Lowest level of a polyomino of 18 squares with free and hard walls

· · · A · ·
B · · C · ·
D E F G · ·
H I J K L M
N O P Q · ·
· R · · · ·

In the union of these 18 unit squares, a particle has the energy ∫|∇ψ|² + ∮αψ², so that ∂ψ/∂n + αψ = 0 on the boundary. Here α = ∞ (hard, ψ = 0) along the left of BDHN, the top of LM and the right of M; and α = 0 (free, or Neumann) on every other wall. Bound the lowest eigenvalue λ, in the continuum. How does λ respond to a change of one wall?

Bounds are rounded outwards (lower ones down, upper ones up). Gaps come from the printed bounds.

Along a straight run of squares, the energy per unit probability is at least the lowest level of an interval with the same length and end coefficients.

direction | runs | length | α at the ends | level ≥
along x | A, C, R | 1 | 0, 0 | 0
along x | B | 1 | 0, ∞ | 2.467
along x | DEFG, NOPQ | 4 | 0, ∞ | 0.154
along x | HIJKLM | 6 | ∞, ∞ | 0.274
along y | ACGKQ | 5 | 0, 0 | 0
along y | BDHN, EIOR | 4 | 0, 0 | 0
along y | FJP | 3 | 0, 0 | 0
along y | L, M | 1 | 0, ∞ | 2.467

No square's two runs are cheaper than A's, so slicing gives only λ ≥ 0.

From above, try a piecewise bilinear ψ with these corner values:

 ·  ·  · 19 19  ·  ·
 0  1  · 17 17  ·  ·
 0  2  5  9 11  ·  ·
 0  3  5  6  0  0  0
 0  3  5  5  3  0  0
 0  4  5  5  5  ·  ·
 ·  5  5  ·  ·  ·  ·

Summed over A to R, ∫|∇ψ|² = (24 + 16 + 304 + 40 + 40 + 60 + 382 + 54 + 24 + 4 + 118 + 36 + 0 + 76 + 16 + 0 + 16 + 4)/6 = 607/3 and ∫ψ² = (11676 + 28 + 6712 + 76 + 526 + 1434 + 1696 + 108 + 588 + 994 + 496 + 36 + 0 + 148 + 658 + 900 + 736 + 814)/36 = 13813/18. So λ ≤ 3642/13813 ≤ 0.2637.

Hersch's method gives each shared edge its own number p, and adds p∫ψ² over that edge to the energy on one side and −p∫ψ² on the other, which changes nothing in total. Each square then separates into intervals with these Robin coefficients at their ends (α at walls), and λ is at least the lowest square's level. The table gives each interval's two coefficients and its ground state, with rounded constants and coordinates measured within the square, and adds up the exact levels, each rounded down.

square | x ends: ground state | y ends: ground state | level ≥
A | (0, 0): 1 | (0.18, 0): cos(0.412(1−y)) | 0.169
B | (∞, 0): sin(πx/2) | (−1.37, 0): cosh(1.51(1−y)) | 2.467 − 2.282 = 0.185
C | (0, 0): 1 | (0.44, −0.18): cos(0.408y − 0.82) | 0.166
D | (∞, −1.23): sinh(0.850x) | (−0.01, 1.37): cos(0.953y + 0.010) | −0.723 + 0.907 = 0.184
E | (1.23, −0.46): sin(0.403x + 0.32) | (0.01, 0): cos(0.0998(1−y)) | 0.162 + 0.009 = 0.171
F | (0.46, −0.31): sin(0.0839x + 0.18) | (0.17, 0): cos(0.401(1−y)) | 0.007 + 0.160 = 0.167
G | (0.31, 0): cos(0.530(1−x)) | (0.58, −0.44): sinh(0.332y + 0.65) | 0.280 − 0.111 = 0.169
H | (∞, −0.92): sin(0.486x) | (−0.05, 0.01): cosh(0.203(1−y) + 0.049) | 0.236 − 0.042 = 0.194
I | (0.92, −0.38): sin(0.401x + 0.41) | (0.02, −0.01): cos(0.0988y − 0.20) | 0.161 + 0.009 = 0.170
J | (0.38, −0.05): cos(0.529x − 0.62) | (0.08, −0.17): cosh(0.327y + 0.25) | 0.279 − 0.107 = 0.172
K | (0.05, 1.52): cos(1.03x − 0.049) | (−0.2, −0.58): cosh(0.938y − 0.22) | 1.052 − 0.881 = 0.171
L | (−1.52, 1.67): sinh(1.51(1−x) + 1.5) | (0, ∞): cos(πy/2) | −2.289 + 2.467 = 0.178
M | (−1.67, ∞): sinh(1.52(1−x)) | (0, ∞): cos(πy/2) | −2.300 + 2.467 = 0.167
N | (∞, −0.96): sin(0.345x) | (0, 0.05): cos(0.222y) | 0.119 + 0.049 = 0.168
O | (0.96, −0.25): sin(0.615x + 0.57) | (−0.18, −0.02): cosh(0.459(1−y) − 0.044) | 0.378 − 0.211 = 0.167
P | (0.25, 0.02): cos(0.502x − 0.46) | (0, −0.08): cosh(0.287y) | 0.251 − 0.083 = 0.168
Q | (−0.02, 0): cosh(0.142(1−x)) | (0, 0.2): cos(0.433y) | −0.021 + 0.187 = 0.166
R | (0, 0): 1 | (0, 0.18): cos(0.412y) | 0.169

Hence λ ≥ 0.166, set by C and Q. Subdividing tightens this. Each row below uses the optimal p on its grid for the lower bound, and Rayleigh–Ritz with piecewise biquadratic functions for the upper one. Graded parts grow as 1:3:5:… from both ends.

parts per side | numbers p | functions | lower | upper | gap/upper | time
1 | 23 | 83 | 0.169 | 0.228 | 26% | 10 ms
2 equal | 118 | 311 | 0.181 | 0.219 | 17% | 20 ms
4 graded | 524 | 1199 | 0.194 | 0.212 | 8.5% | 70 ms
8 graded | 2200 | 4703 | 0.2011 | 0.2082 | 3.4% | 0.3 s
16 graded | 9008 | 18623 | 0.2041 | 0.2071 | 1.4% | 1.3 s

With a single wall changed, the same two methods give these enclosures of λ, for seven of the 16 walls.

wall | α | lower | upper
right of M | ∞ → 0 | 0.2030 | 0.2073
left of BDHN | ∞ → 0 | 0.0567 | 0.0587
top of LM | ∞ → 0 | 0.1397 | 0.1399
top of A | 0 → ∞ | 0.3294 | 0.3341
bottom of N | 0 → ∞ | 0.2143 | 0.2191
right of Q | 0 → ∞ | 0.2326 | 0.2361
left of AC | 0 → ∞ | 0.3802 | 0.3857